Frustrating spins 1/2 on an 8-site fragment of the face-centred cubic lattice

All 8 sites have spin s = 1/2. H = Σ J Sᵢ·Sⱼ over 15 bonds:
J = 1 on 1–3, 1–4, 2–4, 2–5, 3–6, 4–6, 5–6, 5–7, 5–8
J = x on 1–2, 2–6, 3–4, 6–7, 6–8, 7–8
As x rises from 0, bound the first point x* at which the ground state's total spin changes.

Bounds are rounded outwards (lower ones down, upper ones up), and the intercepts and slopes of the states' lines are rounded up. Percentages come from the printed bounds.

Write H = A + xB. For x ≤ 0, Lieb–Mattis applies to the sublattices {1,2,6,7,8} and {3,4,5}, of spins 5×1/2 = 5/2 and 3×1/2 = 3/2, so S = 1. Let E be the lowest energy with S = 1, and F that of the other 4 sectors. Certified diagonalization (<0.1 s) gives, at x = 0:
S | multiplets | energy ≥ | slope ⟨B⟩ ≤
0 | 14 | −3.130 | −0.118
1 | 28 | −3.589 | 1.229
2 | 20 | −2.510 | 1.288
3 | 7 | −0.531 | 1.352
4 | 1 | 2.249 | 1.501

Split B into solvable pieces, with S(…) summing spins:
  S₂·S(1,6) ≥ −(1/2)×(1 + 1) = −1
  0.5 S(6,7,8)² ≥ 0.5×(1/2)×(3/2) = 0.375
  S₃·S₄ ≥ −(1/2)×(1/2 + 1) = −0.75
Subtract the squares' s(s+1) terms, 1.5×0.75 = 1.125. So B ≥ −1 + 0.375 − 0.75 − 1.125 = −2.5. By Weyl, F ≥ −3.13 − 2.5x while E's state at x = 0 gives E ≤ −3.588 + 1.229x, so x* ≥ 0.458/3.729 ≥ 0.122.

E and F are concave, so they lie above their chords and below their states' lines ⟨A⟩ + x⟨B⟩. The spin holds while one of E's lines is under F's chords, and has changed once one of F's lines is under E's chords. A coarse scan first finds the spin changed at x = 0.5, so start there.
x = 0.5: E ≥ −3.106 with line −3.355 + 0.499x, and F ≥ −3.217 (S = 0) with line −3.088 − 0.255x.
  −3.355 + 0.499x minus F's chord is −0.225 at 0 and 0.1115 at 0.5, so x* ≥ 0.5×0.225/0.3365 ≥ 0.334.
  −3.088 − 0.255x minus E's chord is 0.501 at 0 and −0.1095 at 0.5, so x* ≤ 0.5×0.501/0.6105 ≤ 0.411.
x = 0.35: E ≥ −3.21 with line −3.511 + 0.862x, and F ≥ −3.183 (S = 0) with line −3.113 − 0.196x.
  [0, 0.35] is safe: at worst, at 0.35, −3.209 < −3.183.
  −3.511 + 0.862x minus F's chord is −0.0263 at 0.35 and 0.137 at 0.5, so x* ≥ 0.35 + 0.15×0.0263/0.1633 ≥ 0.3741.
  −3.113 − 0.196x minus E's chord is 0.0284 at 0.35 and −0.105 at 0.5, so x* ≤ 0.35 + 0.15×0.0284/0.1334 ≤ 0.3820.
x = 0.385: E ≥ −3.1809 with line −3.4858 + 0.7921x, and F ≥ −3.1898 (S = 0) with line −3.1095 − 0.2083x.
  −3.4858 + 0.7921x minus F's chord is −0.025565 at 0.35 and 0.0089585 at 0.385, so x* ≥ 0.35 + 0.035×0.025565/0.0345235 ≥ 0.3759.
  −3.1095 − 0.2083x minus E's chord is 0.027595 at 0.35 and −0.0087955 at 0.385, so x* ≤ 0.35 + 0.035×0.027595/0.0363905 ≤ 0.3766.

So 0.3759 ≤ x* ≤ 0.3766. The width is 0.19% of the lower end, and Weyl's bound reached 32% of that end. To first order in x, S = 0 would cross at (−3.13 + 3.589)/(1.229 + 0.118) ≈ 0.341. Classical spins start to cant near 0.325. Further diagonalization finds a ground state with S = 0 at x = 0.378, 0.5, 1, 1.5, 2, 3, 5 and 10.